A moment bootstrap for the extended Hubbard model of polythienoacene

An infinite chain of C2S units is modelled by one π orbital on each of the sites A, B (carbon); C (sulfur). Each cell's bonds, with the far end's cell offset in brackets, are of three types:
  α: A–B, with t = 2.6
  β: B–A(1), with t = 2.2
  γ: A–C, C–B(1), with t = 1.7
Coordination numbers are 3 for A and B, and 2 for C.

  H = Σ_bonds [−t T_ij + V q_i q_j] + Σ_sites (U/2) q_i²,

with T_ij = Σ_σ (c†_iσ c_jσ + h.c.) and q_i = n_i − Z_i. Here V = 3 and U = 8; Z = 1 on A and B; Z = 2 on C. Energies are in eV. There are n = 4/3 electrons per site, or 4 per cell, and e is the ground-state energy per site. Which families of operators raise the lower bound on e most?

Bounds on e are rounded outwards (lower ones down, upper ones up). Gaps and percentages come from the rounded bounds.

For any operators O_a, the matrix ⟨O_a† O_b⟩ is positive semidefinite. The expectation values (moments) of a ground state averaged over the symmetries of H obey this. So the least energy of all symmetric moments that do, and that have the given density, is a lower bound, which a sum of squares certifies. Sites are named by position, so B1 is site B of cell 1. The equations of motion
  [c↑(A1), H] = −2.2 c↑(B0) + 8(n↓(A1) − ½) c↑(A1) − 2.6 c↑(B1) − 1.7 c↑(C1) + 3 [q(B0) + q(B1) + q(C1)] c↑(A1),
  [c↑(C0), H] = −1.7 [c↑(A0) + c↑(B1)] − 8 c↑(C0) + 8(n↓(C0) − ½) c↑(C0) + 3 [q(A0) + q(B1)] c↑(C0)
suggest which O to try.

Positive density matrices on single bonds, kept throughout, give e ≥ −3.3546. At that optimum the amplitudes g = ⟨c†_i↑ c_j↑⟩ around site A have Σg² = 2 × 0.4502² + 0.1932² ≈ 0.443, above Pauli's limit ⟨n↑⟩(1 − ⟨n↑⟩) = 0.545 × 0.455 ≈ 0.248. Operators are taken from windows: those of radius 0 to 2, counted in bonds, around the sites B0 A1 hold 2, 6 and 11 sites. Taking as O every c_i and c†_i in the largest window gives −2.4568. That optimum has Σg² = 0.3511² + 0.2641² + 0.1433² ≈ 0.214. The site is empty, spin up, spin down or doubly occupied with probabilities 0.069, 0.396, 0.396 and 0.139, for which Cauchy–Schwarz allows 0.396(√0.069 + √0.139)² ≈ 0.160, so no state has these moments. Adding b_iσ = (2n_i,−σ − 1)c_iσ gives −2.2730. With windows of radius 0, 1 and 2 this bound is −3.3546, −2.5032 and −2.2730.

Upper bounds come from trial states. Uncorrelated sites, filled at random so as to minimize just the on-site terms, have energy 0. A Hartree–Fock state with no appreciable local spins and about equal densities on equivalent sites gives e ≤ −1.5445. Matrix-product states of bond dimension 16, 40 and 100 give e ≤ −1.6937, −1.7088 and −1.7093. A gap is the distance from a lower bound to −1.7093, relative to the energy 1.7093 gained over the uncorrelated sites.

Each round now tries every remaining family and keeps the best. One-site operators fill the window of radius 2, and the others that of radius 1, which has 5 bonds. Here a pair i, j is a bond; a triple i, j, k is any three connected sites; l is two bonds from i; ñ_i = n_i − 1; S is the spin. Adjoints and all spin components are included. The 3-site ρ is the density matrix of the sites A0 B0 A1, A0 B0 C0, B0 A1 C1 and A0 C0 B1. A ground state also has ⟨[H, O]⟩ = 0, which is tried for number-conserving O of low degree whose equation needs no new moments. Trials above a size limit were skipped. Each entry is the rise of the rounded lower bound, in percent of the distance 0.5637 from −2.2730 to the upper bound, and 0 stands for anything under 0.05.
family | new moments at first | round 1 | round 2 | round 3 | round 4 | round 5 | round 6
{n_i, n_i², S_i, c†_i c_j} | 149 | 49.8 | 10.6 | 0.1 | 0.7 | 0.4 | not tried
{c_i c_i, c_i c_j} | 47 | 0.1 | 0 | 0 | 0.8 | 0 | 0
ñ_i c_j | 100 | 58.6 | kept | kept | kept | kept | kept
S_i c_j | 110 | 15.5 | 9.3 | 3.6 | 4.0 | kept | kept
c†_i c_j c_j | 97 | 2.2 | 3.7 | 1.3 | 2.1 | 1.3 | kept
S_i S_j | 15 | 0 | 0 | 0 | 0 | 0 | 0
S_i b_j | 110 | 10.2 | 5.1 | 2.6 | 2.4 | 0.7 | not tried
c†_i c_j c_k | 496 | 1.6 | 14.1 | 4.0 | kept | kept | kept
ñ_i c_l | 167 | 0.1 | 15.8 | kept | kept | kept | kept
3-site ρ | 269 | 37.8 | 13.0 | 1.4 | 1.5 | 0.6 | 0.3
⟨[H, O]⟩ = 0 | 0 | no equations | 0.8 | 0.3 | 1.0 | 0.1 | 0.1
Once ñ_i c_j is in, the gain from ñ_i c_l grows from 0.1% to 15.8%. Once ñ_i c_j is in, the gain from c†_i c_j c_k grows from 1.6% to 14.1%. Most of what {n_i, n_i², S_i, c†_i c_j} offered in round 1 is also supplied by ñ_i c_j.

In the ladder each row adds to those above it. The last columns are some uncertified means at one optimum. Sums and limits use their unrounded values.
added | moments | largest matrix | seconds for this solve alone | lower bound | gap | q_i² on A and B | T_ij on α | T_ij on β | T_ij on γ | q_i q_j on γ | Σg² | its Cauchy–Schwarz limit
bonds only | 30 | 4 | <0.1 | −3.3546 | 96% | 0.438 | 1.801 | 1.801 | 0.773 | −0.157 | 0.443 | 0.244
c_i | 45 | 11 | 0.1 | −2.4568 | 44% | 0.208 | 1.404 | 1.056 | 0.573 | −0.139 | 0.214 | 0.160
b_i | 83 | 22 | 0.1 | −2.2730 | 33% | 0.422 | 1.327 | 1.017 | 0.677 | −0.236 | 0.203 | 0.239
ñ_i c_j | 183 | 32 | 0.2 | −1.9427 | 14% | 0.412 | 1.238 | 0.967 | 0.636 | −0.144 | 0.180 | 0.239
ñ_i c_l | 350 | 46 | 0.5 | −1.8534 | 8.4% | 0.371 | 1.281 | 0.960 | 0.595 | −0.101 | 0.182 | 0.230
c†_i c_j c_k | 991 | 82 | 5 | −1.8308 | 7.1% | 0.383 | 1.289 | 0.965 | 0.598 | −0.102 | 0.184 | 0.233
S_i c_j | 1138 | 92 | 6 | −1.8085 | 5.8% | 0.392 | 1.302 | 0.959 | 0.595 | −0.101 | 0.186 | 0.236
c†_i c_j c_j | 1278 | 102 | 9 | −1.8011 | 5.4% | 0.393 | 1.305 | 0.961 | 0.594 | −0.098 | 0.186 | 0.236
3-site ρ | 1406 | 102 | 11 | −1.7992 | 5.3% | 0.393 | 1.310 | 0.963 | 0.589 | −0.096 | 0.187 | 0.236
all the others at once | 1773 | 112 | 16 | −1.7946 | 5.0% | 0.398 | 1.327 | 0.969 | 0.579 | −0.089 | 0.190 | 0.237
A spin with three neighbours has Σ_j S_i·S_j ≥ −1.25. In the row 'bonds only', site A holds a spin with probability 0.562, which allows −0.703, yet the sum is −0.725. The later rows respect this to 0.01 at that site.

From the bound −1.7992 after round 6, leaving out c_i costs 0.1567; ñ_i c_j costs 0.1017; b_i costs 0.0314; c†_i c_j c_k costs 0.0175; S_i c_j costs 0.0154; ñ_i c_l costs 0.0120; c†_i c_j c_j costs 0.0058; 3-site ρ costs 0.0019.

The gap 0.0853 of the best bound splits among the terms of H by the difference of their uncertified means:
term | coefficient per site | mean in the bound | in the best trial state | part of the gap
q_i² on A and B | 8/3 | 0.3979 | 0.3865 | −0.0304
q_i² on C | 4/3 | 0.1649 | 0.1587 | −0.0083
T_ij on α bonds | −13/15 | 1.3274 | 1.4591 | −0.1141
q_i q_j on α bonds | 1 | −0.2169 | −0.2220 | −0.0051
T_ij on β bonds | −11/15 | 0.9695 | 0.7731 | 0.1440
q_i q_j on β bonds | 1 | −0.1631 | −0.1065 | 0.0566
T_ij on γ bonds | −17/15 | 0.5795 | 0.5746 | 0.0056
q_i q_j on γ bonds | 2 | −0.0887 | −0.0702 | 0.0370

Result: −1.7946 ≤ e ≤ −1.7093 eV, a gap of 5.0%. The best mean-field energy found, −1.5445, is too high by 0.1648 to 0.2501.